The Hartree–Fock weight in phenylacetylene, from energy moments

Phenylacetylene, C₈H₆, is the planar ring C(CCH)–CH–CH–CH–CH–CH, numbered 1 to 6 in that order, with C7–C8 on C1. The ring atoms lie on a circle in the yz plane, with z pointing from its centre to C1 and numbers increasing from +z towards +y, and outside bonds are radial. Its bonds, and their symmetric copies, are C1–C2 = 1.41, C2–C3 = 1.40, C3–C4 = 1.40, C1–C7 = 1.43, C7–C8 = 1.21 and C–H = 1.09 Å. Ĥ is the Coulomb Hamiltonian of 8 π electrons (46 more are frozen) in 8 orbitals: π₁² π₂² π₃² π₄² of Hartree–Fock (RHF) in cc-pVDZ, and the 4 virtual π combinations closest to the STO-3G space. Its rounded integrals define a finite-basis problem, not the continuum one. Energies are in mEh, with totals counted from E(RHF) = −306.400 Eh. The Fock levels are π₁ −520 (24% on C1), π₂ −425 (34% on C7), π₃ −343, π₄ −317, π₅ 192, π₆ 232, π₇ 373 (28% on C7) and π₈ 489 (24% on C1). Percentages are uncertified weights of orbitals on atoms and, below, of vectors in excitations i → a of the RHF determinant (only the largest are listed).

ψ is the lowest of 924 ¹A₁ states (in C₂v), with energy E₀. Bound w = |⟨Φ|ψ⟩|², for the RHF determinant Φ, from its Lanczos coefficients a_k (diagonal) and b_k, which encode its energy moments, and a sharp floor under the second level. Bounds are rounded outwards. Widths are taken from the printed bounds; other table entries, intermediate steps and diagnostics use unrounded values.

As exceptions, (V/D)², the share of the variance and the share of the slack come from the printed numbers.

The second ¹A₁ level (22% π₂ → π₅), rounded down, is β = 256. A verified Cholesky factorization of Ĥ − β plus a rank-one term proves that only ψ lies below it (this step needs the whole matrix, and is not timed below). So w is Φ's whole weight below 256. These are the heaviest excitations in ψ, each with the norm V and mean energy D of its part of ĤΦ, and the first-order weight (V/D)² (all uncertified):
excitation | coupling V | energy D | (V/D)² | weight in ψ
π₃ π₄ → π₅ π₆ | 78 | 703 | 0.012 | 0.018
π₃² → π₆² | 80 | 662 | 0.015 | 0.016
π₄² → π₅² | 57 | 599 | 0.0091 | 0.012
π₂ π₄ → π₅ π₇ | 72 | 992 | 0.0053 | 0.011
π₁ π₄ → π₅ π₈ | 67 | 1168 | 0.0033 | 0.0073

Their V² make up 36% of the variance, b₁² = 265.57². With a₁ = 0, Cantelli's inequality gives w ≥ 256²/(256² + 265.57²) ≈ 0.481. Next, a₂ = 862.10, so the Ritz values are 431.05 ∓ √(431.05² + 265.57²) = −75.24 and 937.34. As E₀ is below the first, averaging (Ĥ − 937.34)² in Φ gives w ≤ (265.57² + 937.34²)/1012.58² ≈ 0.926 (Gauss). For the other side, the pivots of the Lanczos matrix minus β start from d₁ = −256, with d₂ = 862.10 − 256 + 265.57²/256 = 881.6. Closing the chain with a* = β + b₂²/d₂ = 256 + 424.41²/881.6 = 460.3 makes β an eigenvalue, with the levels −108, 256 and 1174.4 (Gauss–Radau) and the lowest eigenvector (1, −0.4066, 0.3037). No spectrum with these moments has less weight below β (Chebyshev–Markov–Stieltjes), so w ≥ 1/(1 + 0.4066² + 0.3037²) ≈ 0.795.

Repeating this for 7 steps (7 ms to find a_k and b_k), the lowest levels also enclose E₀ (Lehmann, Ritz). The last column uses the uncertified w = 0.8832:
k | a_k | b_k | d_k | a* | E₀ ≥ | E₀ ≤ | w ≥ | w ≤ | width/(1 − w)
1 | 0 | 266 | −256 | −19 | −275.5 | 0 | 0.481 | 1 | 4.4
2 | 862 | 424 | 882 | 460 | −108.0 | −75.2 | 0.795 | 0.926 | 1.1
3 | 1362 | 672 | 901 | 757 | −92.9 | −85.6 | 0.858 | 0.899 | 0.35
4 | 1671 | 767 | 914 | 900 | −90.1 | −88.2 | 0.874 | 0.888 | 0.12
5 | 2116 | 879 | 1215 | 892 | −89.29 | −88.82 | 0.8805 | 0.8845 | 0.034
6 | 2232 | 777 | 1340 | 707 | −89.050 | −88.958 | 0.88262 | 0.88352 | 0.0077
7 | 1880 | 810 | 1173 | 816 | −89.006 | −88.984 | 0.88307 | 0.88331 | 0.0021

At k = 3, 61% of the slack is in the lower bound, whose spectrum puts 0.076 at 256. The true second level has 0.00072, and the heaviest excited levels have 0.012 at 410 (22% π₃ π₄ → π₅ π₆), 0.023 at 433 (15% π₄² → π₅²) and 0.016 at 457 (9.1% π₂ π₃ → π₅ π₆), uncertified. Lowering β to 84 or −20 would leave w ≥ 0.779 or 0.474. Knowing E₀ = −89.00 would give Eckart's w ≥ 256/345.00 ≈ 0.742, and Gordon's w ≤ 1/(1 + (89.00/265.57)²) ≈ 0.900, and then [0.866, 0.887] at k = 2, [0.8792, 0.8839] at k = 3 and [0.8821, 0.8834] at k = 4.